Building the Kantorovich potential of three atoms on 9 sites of a kagome lattice

A finite lattice model has three atoms, at most one per site. Along two unit vectors at 60°, the sites are A (2,0), B (4,0), C (2,1), D (0,2), E (1,2), F (2,2), G (0,3), H (2,3), J (0,4):

    A   B
     C
  D E F
   G   H
    J

The soft-core pair energy 100/(1 + r⁶/8) is rounded to w = 89, 23, 11, 2, 1, 0, 0, 0 at squared distances r² = 1, 3, 4, 7, 9, 12, 13, 16. The mean occupations are ρ = A 0.3, B 0.5, C 0.3, D 0.2, E 0.3, F 0.4, G 0.3, H 0.2, J 0.5. A plan is a mixture of configurations (lists of occupied sites) with these means, and V is the least mean repulsion of any plan. No quantum state with these occupations has less.

The pair energies are
   B  C  D  E  F  G  H  J
A 11 89 11 23 11  2  1  0
B    23  0  2 11  0  2  0
C       23 89 89 11 11  2
D          89 11 89  2 11
E             89 89 23 23
F                23 89 11
G                   11 89
H                      23

Given any potential u on the sites, call a configuration's repulsion minus its sum of u its net energy. If c is the lowest of the 84 net energies, averaging gives V ≥ c + Σ u_i ρ_i. Start from u = 0. The lowest configuration is BDH, so V ≥ c = 0 + 2 + 2 = 4.

If every lowest configuration has at most k atoms in a set S, but ρ(S) > k, raising u on S by δ gains δ(ρ(S) − k), until a fuller configuration ties. Each step scans many sets for an S with a large gain. It lists the configurations that are lowest, then one that ties with them soonest and its present net energy. A site written twice counts double, and is raised by 2δ.
1. S = CEF has ρ = 1 but gets none from BDH. AFJ has 1 there, at 22, so δ = 18. Now u = (0, 0, 18, 0, 18, 18, 0, 0, 0), c = 4, V ≥ 22.
2. S = ACDEG has ρ = 1.4 but gets at most 1 from AFJ, BDF, BDH, BFJ. ABG has 2 there, at 13, so δ = 9. Now u = (9, 0, 27, 9, 27, 18, 9, 0, 0), c = −5, V ≥ 25.6.
3. S = CE has ρ = 0.6 but gets none from ABG, AFJ, BDF, BDH. CGH has 1 there, at 33 − 27 − 9 = −3, so δ = 2. Now u = (9, 0, 29, 9, 29, 18, 9, 0, 0), c = −5, V ≥ 26.8.
4. S = E has ρ = 0.3 but gets none from ABG, AFJ, BDF, BDH, CGH. BEJ has 1 there, at 25 − 29 = −4, so δ = 1. Now u = (9, 0, 29, 9, 30, 18, 9, 0, 0), c = −5, V ≥ 27.1.
5. S = ACDE has ρ = 1.1 but gets 1 from ABG, AFJ, BDF, BDH, BEJ, CGH. ADH has 2 there, at 14 − 9 − 9 = −4, so δ = 1. Now u = (10, 0, 30, 10, 31, 18, 9, 0, 0), c = −6, V ≥ 27.2.
6. S = ABCCEF has ρ = 2.1 but gets at most 2 from ABG, ADH, AFJ, BDF, BDH, BEJ, CGH. ABE has 3 there, at 36 − 10 − 31 = −5, so δ = 1. Now u = (11, 1, 32, 10, 32, 19, 9, 0, 0), c = −8, V ≥ 27.3.
7. S = ACDDEGJ has ρ = 2.1 but gets 2 from ABE, ABG, AFJ, BCG, BCJ, BDF, BEJ, CGH. ADF has 3 there, at 33 − 11 − 10 − 19 = −7, so δ = 1. Now u = (12, 1, 33, 12, 33, 19, 10, 0, 1), c = −10, V ≥ 27.4.

The lowest configurations can now be mixed into ρ, and such a plan attains the bound:
probability | configuration | repulsion | sum of u
0.3 | BEJ | 2 + 0 + 23 = 25 | 35
0.2 | AFJ | 11 + 0 + 11 = 22 | 32
0.2 | CGH | 11 + 11 + 11 = 33 | 43
0.1 | ADF | 11 + 11 + 11 = 33 | 43
0.1 | BCG | 23 + 0 + 11 = 34 | 44
0.1 | BDF | 0 + 11 + 11 = 22 | 32
Hence V = 0.3·25 + 0.2·22 + 0.2·33 + 0.1·33 + 0.1·34 + 0.1·22 = 27.4, which is 79.37 below the mean field, Σ_{i<j} w_ij ρ_i ρ_j = 106.77. Relative to that 79.37, the gap was 29% initially, 2.3% after step 2, 0.38% after step 4 and 0.13% after step 6.

A state with this density exceeds V by its mean net energy above c. The next configurations are BDH (1 above), CDH (1 above), AGH (2 above), BEH (3 above), AFG (5 above) and ABD (7 above), which ties with three others. So any state with this density, quantum or classical, whose repulsion is at most 27.5 has at least 90% of its probability on the eleven lowest ones.